Five particles on a line with contact forces, of masses 1, 1, 1, 3 and 3

In the 1D continuum (ħ = 1), five particles with masses 1, 1, 1, 3 and 3 have
H = p₁²/2 + p₂²/2 + p₃²/2 + p₄²/6 + p₅²/6 − 2δ(x₁₂) − 2δ(x₁₃) − δ(x₁₄) − δ(x₁₅) − 2δ(x₂₃) − δ(x₂₄) − δ(x₂₅) − δ(x₃₄) − δ(x₃₅) − δ(x₄₅).
E is the bottom of the spectrum at zero total momentum, with no exchange symmetry imposed. Here xᵢⱼ = xᵢ − xⱼ.

Final and intermediate bounds are rounded outwards (lower ones down, upper ones up). Percentage gaps come from the printed bounds.

1. Pairs. If the momentum k is conjugate to a separation x, the lowest level of ak² − gδ(x) is −g²/(4a). A sum of such terms is at least the sum of their minima, and repulsions can be dropped. If each particle splits its kinetic energy equally among its pairs, they get a = 1/4, 1/4, 1/6, 1/6, 1/4, 1/6, 1/6, 1/6, 1/6, 1/12, and E ≥ −(3·4/(1/4) + 6/(1/6) + 1/(1/12))/4 = −24.

2. Local energy. The kinks of ψ = exp(−(1/4)(4|x₁₂| + 4|x₁₃| + 3|x₁₄| + 3|x₁₅| + 4|x₂₃| + 3|x₂₄| + 3|x₂₅| + 3|x₃₄| + 3|x₃₅| + 6|x₄₅|)) cancel every δ. With the particles in a given order, ψ decays along each gap at a rate that sums the coefficients across it. Let Q = Σ (change of rate at a particle)²/(its mass). With rates in units of 1/4, Hψ/ψ = −(1/32)Q. Up to symmetry, with relative multiplicities marked ×, the orders are
12345 (×2): rates 14, 20, 18, 15; Q = 14² + 6² + 2² + 3²/3 + 15²/3 = 314
12435 (×2): rates 14, 20, 23, 15; Q = 14² + 6² + 3²/3 + 8² + 15²/3 = 374
12453 (×2): rates 14, 20, 23, 14; Q = 14² + 6² + 3²/3 + 9²/3 + 14² = 458
14235 (×2): rates 14, 23, 23, 15; Q = 14² + 9²/3 + 8² + 15²/3 = 362
14253: rates 14, 23, 23, 14; Q = 14² + 9²/3 + 9²/3 + 14² = 446
41235: rates 15, 23, 23, 15; Q = 15²/3 + 8² + 8² + 15²/3 = 278
By Barta's inequality the worst order, 12453, gives E ≥ −(1/32)·458 = −229/16 ≥ −14.32.

3. The same ψ as a trial state. An order's weight is its relative multiplicity (1 unless marked) over the product of its rates:
Σ weights = 2/75600 + 2/96600 + 2/90160 + 2/111090 + 1/103684 + 1/119025 ≤ 0.00010540,
Σ weights·Q = 628/75600 + 748/96600 + 916/90160 + 724/111090 + 446/103684 + 278/119025 ≥ 0.039364,
so E ≤ −(1/32)·0.039364/0.00010540 ≤ −11.67.

Result: −14.32 ≤ E ≤ −11.67. Relative to the trial state's total binding, 11.67, the gaps are 106% (equal shares) and 22.7% (local energy). Orders equivalent to 12453 hold 21.0% of ψ², and those equivalent to 12345, with the largest weight, hold 25.1%.

The same argument bounds each pair of fragments. Their largest Q add up to one of these values, each shown for one split:
2345 and 1: 10² + 6²/3 + 6²/3 + 10² = 224
1235 and 4: 11² + 3² + 3²/3 + 11² = 254
345 and 12: 6² + 3²/3 + 9²/3 + 4² + 4² = 98
235 and 14: 7² + 7² + 3² + 3²/3 = 110
123 and 45: 8² + 8² + 6²/3 + 6²/3 = 152
So the break-up threshold is at least −(1/32)·254 ≥ −7.94, and the cluster is bound by at least 3.73.

Second case. Five particles with masses 1, 1, 1, 3 and 3 have
H = p₁²/2 + p₂²/2 + p₃²/2 + p₄²/6 + p₅²/6 − 2δ(x₁₂) − 2δ(x₁₃) − δ(x₁₄) − δ(x₁₅) − 2δ(x₂₃) − δ(x₂₄) − δ(x₂₅) − δ(x₃₄) − δ(x₃₅) − 4δ(x₄₅).

1. Pairs. If each particle splits its kinetic energy equally among its pairs, they get a = 1/4, 1/4, 1/6, 1/6, 1/4, 1/6, 1/6, 1/6, 1/6, 1/12, and E ≥ −(3·4/(1/4) + 6/(1/6) + 16/(1/12))/4 = −69.

2. Local energy. The kinks of ψ = exp(−(1/4)(4|x₁₂| + 4|x₁₃| + 3|x₁₄| + 3|x₁₅| + 4|x₂₃| + 3|x₂₄| + 3|x₂₅| + 3|x₃₄| + 3|x₃₅| + 24|x₄₅|)) cancel every δ. With rates in units of 1/4, Hψ/ψ = −(1/32)Q. Up to symmetry, with relative multiplicities marked ×, the orders are
12345 (×2): rates 14, 20, 18, 33; Q = 14² + 6² + 2² + 15²/3 + 33²/3 = 674
12435 (×2): rates 14, 20, 41, 33; Q = 14² + 6² + 21²/3 + 8² + 33²/3 = 806
12453 (×2): rates 14, 20, 41, 14; Q = 14² + 6² + 21²/3 + 27²/3 + 14² = 818
14235 (×2): rates 14, 41, 41, 33; Q = 14² + 27²/3 + 8² + 33²/3 = 866
14253: rates 14, 41, 41, 14; Q = 14² + 27²/3 + 27²/3 + 14² = 878
41235: rates 33, 41, 41, 33; Q = 33²/3 + 8² + 8² + 33²/3 = 854
By Barta's inequality the worst order, 14253, gives E ≥ −(1/32)·878 = −439/16 ≥ −27.44.

3. The same ψ as a trial state.
Σ weights = 2/166320 + 2/378840 + 2/160720 + 2/776622 + 1/329476 + 1/1830609 ≤ 0.000035905,
Σ weights·Q = 1348/166320 + 1612/378840 + 1636/160720 + 1732/776622 + 878/329476 + 854/1830609 ≥ 0.027900,
so E ≤ −(1/32)·0.027900/0.000035905 ≤ −24.28.

Result: −27.44 ≤ E ≤ −24.28. Relative to the trial state's total binding, 24.28, the gaps are 184% (equal shares) and 13.0% (local energy). Orders equivalent to 14253 hold 8.5% of ψ², and those equivalent to 12453, with the largest weight, hold 34.7%.

The same argument bounds each pair of fragments. Their largest Q add up to one of these values, each shown for one split:
2345 and 1: 30²/3 + 4² + 4² + 30²/3 = 632
1235 and 4: 11² + 3² + 3²/3 + 11² = 254
345 and 12: 27²/3 + 27²/3 + 4² + 4² = 518
235 and 14: 7² + 7² + 3² + 3²/3 = 110
123 and 45: 8² + 8² + 24²/3 + 24²/3 = 512
So the break-up threshold is at least −(1/32)·632 = −19.75, and the cluster is bound by at least 4.53.

Third case. Five particles with masses 1, 1, 1, 3 and 3 have
H = p₁²/2 + p₂²/2 + p₃²/2 + p₄²/6 + p₅²/6 − 6δ(x₁₂) − 6δ(x₁₃) − 2δ(x₁₄) − 2δ(x₁₅) − 6δ(x₂₃) − 2δ(x₂₄) − 2δ(x₂₅) − 2δ(x₃₄) − 2δ(x₃₅) + δ(x₄₅).

1. Pairs. If each particle splits its kinetic energy equally among its attractive pairs, they get a = 1/4, 1/4, 13/72, 13/72, 1/4, 13/72, 13/72, 13/72, 13/72, and E ≥ −(3·36/(1/4) + 6·4/(13/72))/4 = −1836/13 ≥ −141.24.

2. Local energy. The kinks of ψ = exp(−(3/2)(2|x₁₂| + 2|x₁₃| + |x₁₄| + |x₁₅| + 2|x₂₃| + |x₂₄| + |x₂₅| + |x₃₄| + |x₃₅| − |x₄₅|)) cancel every δ. With rates in units of 3/2, Hψ/ψ = −(9/8)Q. Up to symmetry, with relative multiplicities marked ×, the orders are
12345 (×2): rates 6, 8, 6, 2; Q = 6² + 2² + 2² + 4²/3 + 2²/3 = 152/3
12435 (×2): rates 6, 8, 6, 2; Q = 6² + 2² + 2²/3 + 4² + 2²/3 = 176/3
12453 (×2): rates 6, 8, 6, 6; Q = 6² + 2² + 2²/3 + 6² = 232/3
14235 (×2): rates 6, 6, 6, 2; Q = 6² + 4² + 2²/3 = 160/3
14253: rates 6, 6, 6, 6; Q = 6² + 6² = 72
41235: rates 2, 6, 6, 2; Q = 2²/3 + 4² + 4² + 2²/3 = 104/3
By Barta's inequality the worst order, 12453, gives E ≥ −(9/8)·(232/3) = −87.

3. The same ψ as a trial state.
Σ weights = 2/576 + 2/576 + 2/1728 + 2/432 + 1/1296 + 1/144 = 53/2592 ≤ 0.020448,
Σ weights·Q = (304/3)/576 + (352/3)/576 + (464/3)/1728 + (320/3)/432 + 72/1296 + (104/3)/144 = 82/81 ≥ 1.0123,
so E ≤ −(9/8)·1.0123/0.020448 ≤ −55.69.

Result: −87 ≤ E ≤ −55.69. Relative to the trial state's total binding, 55.69, the gaps are 154% (equal shares) and 56.2% (local energy). Orders equivalent to 12453 hold 5.7% of ψ², and those equivalent to 41235, with the largest weight, hold 34.0%.

The same argument bounds each pair of fragments. Their largest Q (0 for one without attraction) add up to one of these values, each shown for one split:
2345 and 1: 4² + 1²/3 + 1²/3 + 4² = 98/3
1235 and 4: 5² + 1² + 1²/3 + 5² = 154/3
345 and 12: 2² + 2²/3 + 2² + 2² = 40/3
235 and 14: 3² + 3² + 1² + 1²/3 = 58/3
123 and 45: 4² + 4² = 32
So the break-up threshold is at least −(9/8)·(154/3) = −57.75, which is too low for −55.69 to prove binding.